Two-electron density-matrix bounds for ketene (H₂CCO), (10e, 10o)

The model geometry is planar C2v, with these bond lengths in Å: C1–C2 1.32; C2–O 1.16; C1–H1, C1–H2 1.09. Angles: C1–C2–O 180°, H1–C1–C2 120°. H is the Coulomb Hamiltonian of 10 electrons in the 10 natural orbitals of a ¹A₁ CASSCF/cc-pVDZ solution, with 6 inner orbitals (5 a₁, 1 b₁) kept full. This finite model is defined by its integrals in double precision, and its lower bounds say nothing about the continuum.

Orbitals (C2v labels; main atomic weights):
1 (a₁): σ(C–C, C–H); C1 2s 43%, C2 2p 20%, H 1s 16%
2 (a₁): σ(C–C, C–H); C1 2p 47%, H 1s 28%
3 (b₂): σ(C–H); C1 2p 55%, H 1s 39%
4 (b₁): π(C1–C2); C1 2p 64%, C2 2p 30%
5 (b₂): in-plane π(C2–O); O 2p 67%, C2 2p 29%
6 (b₂): in-plane π*(C2–O); C2 2p 61%, O 2p 31%
7 (b₁): π*(C1–C2, C2–O); C2 2p 49%, C1 2p 35%
8 (a₁): σ*(C–C, C–H); C1 2s 45%, H 1s 44%
9 (a₁): σ*(C1–C2); C1 2p 43%, C2 2s 34%
10 (b₂): σ*(C–H); H 1s 52%, C1 2p 40%

The determinant Φ with occupations |2222200000⟩ lies at −151.7355 hartree. E is H's lowest singlet eigenvalue, in millihartree (mEh) from there, and −E will be called the correlation energy. How closely does each positivity condition bound E, and what does it forbid?

Energy bounds are rounded outwards (lower ones down, upper ones up). The gaps and percentages that follow come from the printed numbers, and are rounded down where marked ≥.

⟨H⟩ is linear in the one- and two-electron density matrices (the moments), so its minimum under conditions that every state obeys is a lower bound, here certified in interval arithmetic. The minimizing moments are called the optimum. With annihilators a, occupations n = a†a and their total N, ⟨B†B⟩ ≥ 0 for any linear combination B of monomials aa (D), a†a† (Q) or a†a (G). For aaa (T1) or a†aa (T2), the three-electron terms cancel in ⟨B†B + BB†⟩ ≥ 0. The moments are spin-invariant, and obey the sum rules ⟨X(N − 10)⟩ = ⟨XS_z⟩ = 0 for X = 1 or a†a. So the 10 electrons form 15 singlet and 30 triplet pairs, as do the 10 holes. The 806 distinct moments fill blocks of these sizes.
operators | A₁ | A₂ | B₁ | B₂
D, Q, spin 0 | 23 | 8 | 8 | 16
D, Q, spin 1 | 13 | 8 | 8 | 16
G, spin 0 | 36 | 16 | 16 | 32
G, spin 1 | 36 | 16 | 16 | 32
T1, spin 1/2 | 100 | 64 | 66 | 100
T1, spin 3/2 | 32 | 32 | 24 | 32
T2, spin 1/2 | 304 | 192 | 200 | 304
T2, spin 3/2 | 132 | 96 | 90 | 132

H couples Φ by V = 168 mEh to a function with occupations |2222020000⟩ that lies Δ = 971 above it, so those two alone reach about Δ/2 − √(V² + Δ²/4) = −28. Full CI (5,068 ¹A₁ functions) gives a state Ψ with the leading weights |2222200000⟩ 0.918, |2222020000⟩ 0.026, |2220202000⟩ 0.015, |2121201010⟩ 0.0055, |1221201100⟩ 0.0038, |2112200101⟩ 0.0030 and occupations 1.984, 1.976, 1.976, 1.950, 1.943, 0.061, 0.050, 0.023, 0.019, 0.018. Ψ proves E ≤ −128.112 and is numerically exact, so a lower bound's gap to that is its own slack. Among cheaper upper bounds, CISD (111 functions) gives −119.6, CISDT (555 functions) gives −120.4 and CISDTQ (1,745 functions) gives −127.83.

In the ladder, Pauli caps each spin orbital at one electron. An eigenvalue is the least value of a condition's mean square over B with coefficients of norm 1, and the last column has those below −10⁻⁵ of the next two conditions, at each optimum.
conditions | E ≥ | gap | gap over −E | seconds | eigenvalues
D | −6238 | 6109.888 | 4769% | 0.6 | Q −3.9, G −19
D+Pauli | −5076 | 4947.888 | 3862% | 0.7 | Q −1.0, G −6.3
DQ | −1643 | 1514.888 | 1182% | 0.7 | G −3.7, T1 −0.50
DG | −163.7 | 35.588 | 28% | 1.1 | Q −0.050, T1 −0.049
DQG | −154.4 | 26.288 | 21% | 1.2 | T1 −0.010, T2 −0.023
DQG+T1 | −137.12 | 9.008 | 7.0% | 2.8 | T2 −0.0054
DQG+T2 | −128.725 | 0.613 | 0.48% | 20 | T1 −0.00014
DQG+T1+T2 | −128.711 | 0.599 | 0.47% | 24 | –

D alone lets orbital 5 [in-plane π(C2–O)] hold 4.63 electrons, and Pauli closes 19% of the D gap.

The D+Pauli optimum violates Q, for example on orbital 5 [in-plane π(C2–O)]. For B = a†₅↑a†₅↓, B†B = (1−n₅↑)(1−n₅↓) = 1 − n₅↑ − n₅↓ + n₅↑n₅↓ has the mean 0.027 in Ψ, but −0.915 in that optimum. In all, Q closes 69% of the D+Pauli gap. Imposing this inequality alone gives E ≥ −4821, or 7.4% of the gain from Q.

The DQ optimum violates G, for example on orbitals 4 [π(C1–C2)] and 7 [π*(C1–C2, C2–O)]. For B = a†₄↑a₇↑, B†B = (1−n₄↑)n₇↑ = n₇↑ − n₄↑n₇↑ has the mean 0.023 in Ψ, but −1.500 in that optimum. In all, G closes 98% of the DQ gap. Imposing this inequality alone gives E ≥ −1588, or 3.7% of the gain from G. All of G on these 2 orbitals gives E ≥ −1566, or 5.2% of that gain.

The DG optimum violates Q, for example on orbitals 4 [π(C1–C2)] and 7 [π*(C1–C2, C2–O)]. Take B₁ = a†₇↑a†₇↓ and B₂ = a†₄↑a†₄↓.
rounded mean of | Ψ | DG
B₁†B₁ = (1−n₇↑)(1−n₇↓) = 1 − n₇↑ − n₇↓ + n₇↑n₇↓ | 0.967 | 0.965
B₂†B₂ = (1−n₄↑)(1−n₄↓) = 1 − n₄↑ − n₄↓ + n₄↑n₄↓ | 0.017 | 0.006
B₁†B₂ = a₇↓a₇↑a†₄↑a†₄↓ = a†₄↑a†₄↓a₇↓a₇↑ | −0.125 | −0.128
In the last column the cross term's size exceeds the Cauchy–Schwarz limit √(0.965×0.006) = 0.076. For B = B₁ + 6B₂, ⟨B†B⟩ = 0.965 + 36×0.006 − 12×0.128 = −0.355, against 0.079 in Ψ. In all, Q closes 26% of the DG gap. Imposing this 2×2 block alone gives E ≥ −163.4, or 3.2% of the gain from Q. All of Q on these 2 orbitals gives E ≥ −163.4, or 3.2% of that gain.

The DQG optimum violates T1, for example on orbitals 3 [σ(C–H)], 5 [in-plane π(C2–O)] and 6 [in-plane π*(C2–O)]. Take B₁ = a₅↓a₅↑a₃↑ and B₂ = a₆↓a₆↑a₃↑ (braces are anticommutators).
rounded mean of | Ψ | DQG
{B₁†, B₁} = n₃↑n₅↑n₅↓ + (1−n₃↑)(1−n₅↑)(1−n₅↓) = 1 − n₃↑ − n₅↑ − n₅↓ + n₃↑n₅↑ + n₃↑n₅↓ + n₅↑n₅↓ | 0.960 | 0.974
{B₂†, B₂} = n₃↑n₆↑n₆↓ + (1−n₃↑)(1−n₆↑)(1−n₆↓) | 0.037 | 0.023
{B₁†, B₂} = [n₃↑ + (1−n₃↑)]a†₅↑a†₅↓a₆↓a₆↑ = a†₅↑a†₅↓a₆↓a₆↑ | −0.161 | −0.166
In the last column the cross term's size exceeds the Cauchy–Schwarz limit √(0.974×0.023) = 0.150. For B = B₁ + 5B₂, ⟨B†B + BB†⟩ = 0.974 + 25×0.023 − 10×0.166 = −0.111, against 0.275 in Ψ. In all, T1 closes 66% of the DQG gap. Imposing this 2×2 block alone gains next to nothing. All of T1 on these 3 orbitals gains next to nothing.

The DQG optimum violates T2, for example on orbitals 3 [σ(C–H)], 5 [in-plane π(C2–O)] and 6 [in-plane π*(C2–O)]. Take B₁ = a†₆↓a₅↓a₃↑ and B₂ = a†₅↑a₆↑a₃↑.
rounded mean of | Ψ | DQG
{B₁†, B₁} = n₃↑n₅↓(1−n₆↓) + (1−n₃↑)(1−n₅↓)n₆↓ = n₆↓ + n₃↑n₅↓ − n₃↑n₆↓ − n₅↓n₆↓ | 0.959 | 0.974
{B₂†, B₂} = n₃↑(1−n₅↑)n₆↑ + (1−n₃↑)n₅↑(1−n₆↑) | 0.037 | 0.023
{B₁†, B₂} = [n₃↑ + (1−n₃↑)]a†₅↑a†₅↓a₆↓a₆↑ = a†₅↑a†₅↓a₆↓a₆↑ | −0.161 | −0.166
In the last column the cross term's size exceeds the Cauchy–Schwarz limit √(0.974×0.023) = 0.150. For B = B₁ + 5B₂, ⟨B†B + BB†⟩ = 0.974 + 25×0.023 − 10×0.166 = −0.111, against 0.274 in Ψ. In all, T2 closes 98% of the DQG gap. Imposing this 2×2 block alone gains next to nothing. All of T2 on these 3 orbitals gives E ≥ −153.9, or 1.9% of the gain from T2.

T2 closes 93% of the DQG+T1 gap. Its eigenvalue −0.0054 at that optimum belongs to B = 0.43 n₅↓a₅↑ − 0.42 n₆↓a₅↑ − 0.39 n₆↑a₅↑ + 0.24 n₅↑a₆↑ − 0.23 n₆↓a₆↑ + …

The optima's moments, here and above, are uncertified. In this selection, n with no arrow counts both spins, and S is an orbital's spin.
rounded mean of | Ψ | DQG+T1+T2 | DQG+T1 | DQG | DQ
n₁ | 1.984 | 1.984 | 1.982 | 1.976 | 1.000
n₂ | 1.976 | 1.976 | 1.973 | 1.971 | 1.000
n₃ | 1.976 | 1.976 | 1.974 | 1.971 | 1.000
n₄ | 1.950 | 1.949 | 1.941 | 1.939 | 1.000
n₅ | 1.943 | 1.943 | 1.942 | 1.939 | 1.000
n₆ | 0.061 | 0.061 | 0.066 | 0.063 | 1.000
n₇ | 0.050 | 0.050 | 0.053 | 0.060 | 1.000
n₈ | 0.023 | 0.023 | 0.027 | 0.029 | 1.000
n₉ | 0.019 | 0.019 | 0.021 | 0.026 | 1.000
n₁₀ | 0.018 | 0.019 | 0.021 | 0.025 | 1.000
a†₆↑a†₆↓a₅↓a₅↑ | −0.161 | −0.161 | −0.163 | −0.166 | 0.005
a†₇↑a†₇↓a₄↓a₄↑ | −0.125 | −0.126 | −0.125 | −0.120 | −0.820
a†₁₀↑a†₁₀↓a₃↓a₃↑ | −0.057 | −0.057 | −0.059 | −0.065 | −0.165
S₄·S₇ | −0.007 | −0.007 | −0.008 | −0.011 | 1.487
S₂·S₉ | −0.005 | −0.005 | −0.005 | −0.007 | 0.241

So −128.711 ≤ E ≤ −128.112. CISD provably holds at least 119.6/154.4 ≥ 77.4% of the correlation energy by DQG, and 119.6/128.711 ≥ 92.9% by DQG+T1+T2.